Local energies of the spin-1 Ising–Heisenberg bond-alternating chain

Each cell n ∈ ℤ has spins aₙ and bₙ of length 1 (ħ = 1), and

H = Σₙ [aₙ·bₙ + 1.5 bᶻₙaᶻₙ₊₁].

Bound the ground-state energy per cell, e, by Barta's inequality with Jastrow functions.

Bounds are rounded outwards (lower ones down, upper ones and ⟨H⟩ up). Gaps come from the printed bounds.

Turning every aₙ by π about z leaves no positive off-diagonal element. The ground state is then nonnegative, so for any ψ > 0, e is an average of the local energy Hψ/ψ per cell over configurations, and at least its minimum. For spins of length s and z component m, put ψ = φ Π √binomial(2s, s + m). A step from m to m ± 1 then contributes s ∓ m in place of a square root. A pattern lists the sites in the order a₁, b₁, a₂, … and repeats. In patterns, +, 0 and − are m = 1, 0 and −1.

For φ = 1 the local energy is 2.5 on ++, −1 on +0, −4.5 on +−, 0.75 on +++0, −2.75 on +0+− and −2 on +−00, and a search of all patterns finds nothing lower than −4.5.

For φ = Πₙ u^((aᶻₙ)² + (bᶻₙ)²), lowering aᶻₙ and raising bᶻₙ multiplies φ by u^(−2aᶻₙ + 2bᶻₙ + 2) (with the values before the move).

pattern | local energy | at u = 5/3
++ | 2.5 | 2.5000
+0 | −1 | −1.0000
+− | −2.5 − 2u⁻² | −3.2200
00 | −u² | −2.7778
+−00 | −0.5 − u⁻² − 0.5u² | −2.2489

Each piece of the local energy depends on at most two consecutive spins, so a configuration is a path through overlapping words, and the lowest is a cycle. The table shows a few, including the lowest from a search of them all, the pattern +−, so e ≥ −3.22.

For φ = Πₙ u^((aᶻₙ)² + (bᶻₙ)²) v^(aᶻₙbᶻₙ) w^(bᶻₙaᶻₙ₊₁), lowering aᶻₙ and raising bᶻₙ multiplies φ by u^(−2aᶻₙ + 2bᶻₙ + 2) v^(aᶻₙ − bᶻₙ − 1) w^(−bᶻₙ₋₁ + aᶻₙ₊₁).

pattern | local energy | at u = 4/3, v = 3/4, w = 3/5
++ | 2.5 | 2.5000
+0 | −w | −0.6000
+− | −2.5 − 2u⁻²vw² | −2.80375
00 | −u²v⁻¹ | −2.3704
+−00 | −0.5 − u⁻²v − 0.25(u²v⁻¹w⁻² + u²v⁻¹w²) | −2.7813

With words of four spins, the search finds no cycle below the pattern +−, so e ≥ −2.80375.

For φ = Πₙ u^((aᶻₙ)² + (bᶻₙ)²) v^(aᶻₙbᶻₙ) w^(aᶻₙaᶻₙ₊₁ + bᶻₙbᶻₙ₊₁) t^(aᶻₙbᶻₙ₊₁ + bᶻₙaᶻₙ₊₁ + bᶻₙaᶻₙ₊₂), lowering aᶻₙ and raising bᶻₙ multiplies φ by u^(−2aᶻₙ + 2bᶻₙ + 2) v^(aᶻₙ − bᶻₙ − 1) w^(−aᶻₙ₋₁ + bᶻₙ₋₁ − aᶻₙ₊₁ + bᶻₙ₊₁) t^(−bᶻₙ₋₂ + aᶻₙ₋₁ − bᶻₙ₋₁ + aᶻₙ₊₁ − bᶻₙ₊₁ + aᶻₙ₊₂).

pattern | local energy | at u = 5/4, v = 4/5, w = 25/22, t = 22/25
++ | 2.5 | 2.5000
+0 | −w⁻²t³ | −0.5277
+− | −2.5 − 2u⁻²vw⁻⁴t⁶ | −2.7852
00 | −u²v⁻¹ | −1.9531
+−00 | −0.5 − u⁻²vt² − 0.25(u²v⁻¹w⁻⁴t⁴ + u²v⁻¹w⁴t⁻⁴) | −2.4298
+−+−00 | −7/6 − (4/3)u⁻²vw⁻²t³ − (1/6)(u²v⁻¹w⁻⁴t⁶ + u²v⁻¹w⁴t⁻⁶) | −2.78642

With words of eight spins, the search finds no cycle below the pattern +−+−00, so e ≥ −2.7865.

A matrix-product state of bond dimension 16 gives e ≤ −2.7522. Each row below optimizes one factor for every product of z components of its type and of even degree. Distances count places in the order above. The factors printed above were simplified, so a row of the same type can do better. A gap is the distance to −2.7522 as a fraction of |e| ≈ 2.7522.

products | factors | e ≥ | gap | some lowest patterns | ⟨H⟩ in ψ | time
one site | 2 | −3.138 | 14% | 00, −+ | −0.733 | 0.01 s
pairs, distance ≤ 1 | 4 | −2.800 | 1.7% | +−, −+, 00−+ | −1.688 | 0.01 s
pairs, distance ≤ 2 | 6 | −2.800 | 1.7% | +−, −+, 00−+ | −1.618 | 0.02 s
pairs, distance ≤ 3 | 8 | −2.786 | 1.2% | +−, −+, +−+−00 | −1.546 | 0.06 s
degree ≤ 4, distance ≤ 1 | 6 | −2.783 | 1.1% | +−, 00, −+ | −1.733 | 0.02 s
degree ≤ 4, distance ≤ 2 | 16 | −2.783 | 1.1% | +−, 00, −+ | −1.690 | 0.04 s

So local energies and that state give −2.783 ≤ e ≤ −2.7522. The lower bound comes from the optimized factors of the row “degree ≤ 4, distance ≤ 1”, by a separate certificate that is not printed. For comparison, locally translation-invariant density matrices on six spins give e ≥ −2.7573 (1 s), a gap of 0.0051, which is 6.0 times narrower than the 0.0308 of local energies. Altogether, with those density matrices, −2.7573 ≤ e ≤ −2.7522.